Two strictly correlated electrons in a super-Gaussian dot with a power-law core

In the continuous plane, two electrons have a density ρ that is the sum of a part ∝ (1 + r²/4)⁻⁴, holding 1, and a part ∝ exp(−r³/125), holding 1. Pairs at distance d repel with w = 1/d − 1/√(d² + 16). V is the least mean repulsion of any plan, a joint distribution of the two positions with density ρ.

Bounds on the repulsion are rounded outwards (lower ones down, upper ones up). Gaps come from the printed numbers.

The distance is at most r₁ + r₂, with equality on opposite sides of the centre. Its mean is therefore at most ∫rρ ≈ 1·1.178 + 1·3.692 = 4.870, and as w is falling and convex, V ≥ w(∫rρ) ≥ 0.0466. Convexity also makes it best to match small radii with large ones, since swapping partners brings two distances closer together whenever one pair has both larger radii. With N(r) the mean number within r, the optimal plan has N(r₁) = t and N(r₂) = 2 − t, for t uniform in (0, 1). The two radii meet at r = 1.87.

To bound its energy, cut t into K equal slices. Since w is convex, a pair's mean repulsion in a slice is at least w at its mean distance (Jensen), and at most the chord of w there, drawn across all distances that the positions' ranges allow (w at the least, if they are unbounded). For K = 5, with the chords from unrounded radii:
t | inner radius | outer radius | mean distance | repulsion ≥ | ≤
0 to 0.2 | 0 to 0.535 | 5.17 to ∞ | 0.347 + 6.17 | 0.0226 | 0.0405
0.2 to 0.4 | 0.535 to 0.817 | 4.11 to 5.17 | 0.678 + 4.61 | 0.0382 | 0.0407
0.4 to 0.6 | 0.817 to 1.10 | 3.25 to 4.11 | 0.956 + 3.67 | 0.0526 | 0.0555
0.6 to 0.8 | 1.10 to 1.43 | 2.49 to 3.25 | 1.258 + 2.859 | 0.0686 | 0.0727
0.8 to 1 | 1.43 to 1.87 | 1.87 to 2.49 | 1.64 + 2.16 | 0.0819 | 0.0867

Averaging over the slices, with the last upper bound standing for V in gap/V:
K | V ≥ | V ≤ | gap/V | time
1 | 0.0466 | 0.3082 | 492% | <0.01 s
2 | 0.0514 | 0.0928 | 78% | 0.01 s
5 | 0.05278 | 0.05922 | 12% | 0.02 s
20 | 0.05314 | 0.05367 | 1.0% | 0.04 s
100 | 0.053177 | 0.053215 | 0.071% | 0.2 s
500 | 0.0531796 | 0.0531836 | 0.0075% | 0.9 s

The dual certificate is the Kantorovich potential u, with u′(r) = w′(r + f), where f is the partner's radius, and u(∞) = 0. Then u(r₁) + u(r₂) − w(d) is greatest on the plan, where it equals 0.1843, so V = ∫ρu − 0.1843. Uncertified values:
r | N(r) | f | w(r + f) | u(r) | u(f)
0.11 | 0.010 | 7.84 | 0.0134 | 0.1840 | 0.0138
0.25 | 0.048 | 6.65 | 0.0195 | 0.1832 | 0.0207
0.46 | 0.153 | 5.505 | 0.0284 | 0.1811 | 0.0316
0.68 | 0.300 | 4.594 | 0.0385 | 0.1779 | 0.0450
0.89 | 0.453 | 3.867 | 0.0493 | 0.1735 | 0.0602
1.1 | 0.601 | 3.247 | 0.0608 | 0.1676 | 0.0775
1.3 | 0.727 | 2.75 | 0.0712 | 0.1605 | 0.0950
1.6 | 0.885 | 2.20 | 0.0819 | 0.1475 | 0.1187
2 | 1.048 | 1.751 | 0.0842 | 0.1282 | 0.1403
2.9 | 1.312 | 1.236 | 0.0680 | 0.0894 | 0.1629
4.1 | 1.598 | 0.819 | 0.0456 | 0.0548 | 0.1751
5.5 | 1.847 | 0.461 | 0.0285 | 0.0317 | 0.1811